An electron in a nanocrystal of tetrahedral symmetry with 28 facets

In nm, the crystal is cut out by x + y ≤ 4, x + y + z ≤ 5 and 2x + y + z ≤ 7, with their images under permutations of x, y and z and changes of two signs. Bound the lowest eigenvalue λ of the continuum −∇² with hard walls, and the confinement energy 38.1λ/m meV for an effective mass of m = 0.04 electron masses.

Bounds are rounded outwards (lower ones down, upper ones up). Gaps, percentages and energies in meV come from the printed bounds.

facet | copies | corners | area | distance from (0, 0, 0) | copies×area/distance
x + y = 4 | 12 | (2, 2, −2), (1/2, 7/2, −1/2), (2, 2, 1), (7/2, 1/2, −1/2) | 9√2/2 | 2√2 | 27
x + y + z = 5 | 4 | (2, 2, 1), (1, 2, 2), (2, 1, 2) | √3/2 | 5√3/3 | 6/5
2x + y + z = 7 | 12 | (7/2, −1/2, 1/2), (7/2, 1/2, −1/2), (2, 2, 1), (2, 1, 2) | 3√6/2 | 7√6/6 | 108/7

The volume is 72 + 10/3 + 42 = 352/3, and a ball of that volume has a lower level (Faber–Krahn), so λ ≥ 1.070. A trial state that is constant on scaled copies of the surface gives λ ≤ π²Σ(area/distance)/(3×volume) ≈ π²×43.629/(3×117.33), at most 1.224.

The section at height z or −z has the area S = 30 − 4z² for 0 ≤ z ≤ 1/2, 30 − 4z² for 1/2 ≤ z ≤ 1, 31 − 2z − 3z² for 1 ≤ z ≤ 2 and 63 − 32z + 4z² for 2 ≤ z ≤ 7/2. By Faber–Krahn in the plane it costs at least V = (2.4048255…)²π/S, so the lowest level of −f″ + Vf is a lower bound. With each slab's least V, integrate −f″ + Vf = 0.973f downwards from f(7/2) = 0:

down to z | largest S | V ≥ | −f′/f
3.4 | 0.4400 | 41.2 | 11.3
3.2 | 1.560 | 11.6 | 4.41
3 | 3.000 | 6.05 | 2.94
2.8 | 4.760 | 3.81 | 2.22
2.6 | 6.840 | 2.65 | 1.78
2.4 | 9.240 | 1.96 | 1.46
2.2 | 11.96 | 1.51 | 1.21
2 | 15.00 | 1.21 | 1.02
1.8 | 17.68 | 1.02 | 0.852
1.6 | 20.12 | 0.903 | 0.716
1.4 | 22.32 | 0.813 | 0.598
1.2 | 24.28 | 0.748 | 0.494
1 | 26.00 | 0.698 | 0.399
0.8 | 27.44 | 0.662 | 0.312
0.6 | 28.56 | 0.636 | 0.230
0.4 | 29.36 | 0.618 | 0.151
0.2 | 29.84 | 0.608 | 0.076
0 | 30.00 | 0.605 | 0.0016

With no node and f still growing at the middle, λ ≥ 0.973. Among states even under x ↔ y and x ↔ −y, Liu's Crouzeix–Raviart bound (10212 faces) puts the first two levels above 1.02 and 1.94. Given the second, Lehmann–Goerisch turns each Ritz upper bound into a lower one, here with polynomials on 60 tetrahedra:

degree | functions | lower | upper | gap/upper | time
2 | 75 | 1.067 | 1.135 | 6.0% | 20 ms
3 | 258 | 1.1032 | 1.1065 | 0.30% | 40 ms
4 | 618 | 1.10473 | 1.10546 | 0.066% | 0.1 s
6 | 2109 | 1.10512 | 1.10525 | 0.012% | 0.5 s

With 1.10512 ≤ λ ≤ 1.10525, the energy is 1052.62 to 1052.76 meV, of which Faber–Krahn proves 97% and the slices 88%. The lowest level that is odd under x ↔ y lies in [2.2490, 2.2523], by the same method, so it is 1089.4 to 1092.7 meV higher.